Local energies of the spin-1 Ising sawtooth chain with single-ion anisotropy and a field along x

Each cell n ∈ ℤ has spins aₙ and bₙ of length 1 (ħ = 1), and

H = Σₙ [−aᶻₙbᶻₙ − bᶻₙaᶻₙ₊₁ − aᶻₙaᶻₙ₊₁ + (aᶻₙ)² + (bᶻₙ)² − aˣₙ − bˣₙ].

Bound the ground-state energy per cell, e, by Barta's inequality with Jastrow functions.

Bounds are rounded outwards (lower ones down, upper ones and ⟨H⟩ up), but values after ≈ are rounded to the nearest. Gaps come from the printed bounds.

No off-diagonal element in the z basis is positive. The ground state is then nonnegative, so for any ψ > 0, e is an average of the local energy Hψ/ψ per cell over configurations, and at least its minimum. For spins of length s and z component m, put ψ = φ Π √binomial(2s, s + m). A step from m to m ± 1 then contributes s ∓ m in place of a square root. A pattern lists the sites in the order a₁, b₁, a₂, … and repeats. In patterns, +, 0 and − are m = 1, 0 and −1.

For φ = 1 the local energy is −3 on ++, −2 on +0, 1 on +−, −1 on 0+ and −2.5 on +++0, and a search of all patterns finds nothing lower than −3.

For φ = Πₙ u^((aᶻₙ)² + (bᶻₙ)²), lowering aᶻₙ multiplies φ by u^(−2aᶻₙ + 1); lowering bᶻₙ, by u^(−2bᶻₙ + 1) (with the values before the move).

pattern | local energy | at u = 9/7
++ | −1 − 2u⁻¹ | −2.5556
+0 | −u⁻¹ − u | −2.0635
+− | 3 − 2u⁻¹ | 1.4444
0+ | 1 − u⁻¹ − u | −1.0635
00 | −2u | −2.5714
+++0 | −0.5 − 1.5u⁻¹ − 0.5u | −2.3095

Each piece of the local energy depends on at most three consecutive spins, so a configuration is a path through overlapping words, and the lowest is a cycle. The table shows a few, including the lowest from a search of them all, the pattern 00, so e ≥ −18/7 ≈ −2.5714.

For φ = Πₙ u^((aᶻₙ)²) v^(aᶻₙbᶻₙ + bᶻₙaᶻₙ₊₁) w^((bᶻₙ)²), lowering aᶻₙ multiplies φ by u^(−2aᶻₙ + 1) v^(−bᶻₙ₋₁ − bᶻₙ); lowering bᶻₙ, by v^(−aᶻₙ − aᶻₙ₊₁) w^(−2bᶻₙ + 1).

pattern | local energy | at u = 6/5, v = 3/2, w = 3/4
++ | −1 − u⁻¹v⁻² − v⁻²w⁻¹ | −1.9630
+0 | −u⁻¹ − 0.5(v⁻²w + v²w) | −1.8438
+− | 3 − u⁻¹v² − v²w⁻¹ | −1.8750
0+ | 1 − w⁻¹ − 0.5(uv⁻² + uv²) | −1.9500
00 | −w − u | −1.9500

With words of three spins, the search finds no cycle below the pattern ++, so e ≥ −53/27 ≈ −1.9630.

For φ = Πₙ u^((aᶻₙ)²) v^(aᶻₙbᶻₙ + bᶻₙaᶻₙ₊₁) w^(aᶻₙaᶻₙ₊₁) t^((bᶻₙ)²), lowering aᶻₙ multiplies φ by u^(−2aᶻₙ + 1) v^(−bᶻₙ₋₁ − bᶻₙ) w^(−aᶻₙ₋₁ − aᶻₙ₊₁); lowering bᶻₙ, by v^(−aᶻₙ − aᶻₙ₊₁) t^(−2bᶻₙ + 1).

pattern | local energy | at u = 7/8, v = 11/7, w = 16/11, t = 9/11
++ | −1 − u⁻¹v⁻²w⁻² − v⁻²t⁻¹ | −1.7137
+0 | −u⁻¹w⁻² − 0.5(v⁻²t + v²t) | −1.71605
+− | 3 − u⁻¹v²w⁻² − v²t⁻¹ | −1.3521
0+ | 1 − t⁻¹ − 0.5(uv⁻² + uv²) | −1.4797
00 | −t − u | −1.6932
++0++0 | 1/3 − (2/3)(u⁻¹v⁻¹w⁻¹ + v⁻¹t⁻¹) − (1/6)(v⁻²t + v²t + uv⁻²w⁻² + uv²w²) | −1.7003

With words of five spins, the search finds no cycle below the pattern +0, so e ≥ −1.7161.

A matrix-product state of bond dimension 16 gives e ≤ −1.604. Each row below optimizes one factor for every product of z components of its type and of even degree. Distances count places in the order above. The factors printed above were simplified, so a row of the same type can do better. A gap is the distance to −1.604 as a fraction of that bound's depth below the infinite-temperature energy of 4/3.

products | factors | e ≥ | gap | some lowest patterns | ⟨H⟩ in ψ | time
one site | 2 | −2.562 | 33% | ++, 00 | −0.697 | 0.01 s
pairs, distance ≤ 1 | 4 | −1.935 | 11% | ++, +0, +− | −1.225 | 0.01 s
pairs, distance ≤ 2 | 6 | −1.698 | 3.2% | ++, +0, 00 | −1.449 | 0.04 s
pairs, distance ≤ 3 | 8 | −1.690 | 2.9% | ++, +0, 00 | −1.471 | 0.07 s
pairs, distance ≤ 4 | 10 | −1.677 | 2.5% | +0, 00, −0−− | not computed | 0.6 s
degree ≤ 4, distance ≤ 1 | 6 | −1.926 | 11% | ++, +0, +− | −1.221 | 0.01 s
degree ≤ 4, distance ≤ 2 | 16 | −1.660 | 1.9% | ++, +0, 00 | −1.465 | 0.1 s

So local energies and that state give −1.660 ≤ e ≤ −1.604. The lower bound comes from the optimized factors of the row “degree ≤ 4, distance ≤ 2”, by a separate certificate that is not printed. For comparison, locally translation-invariant density matrices on four spins give e ≥ −1.634 (0.08 s), a gap of 0.030, which is 1.9 times narrower than the 0.056 of local energies. Altogether, with those density matrices, −1.634 ≤ e ≤ −1.604.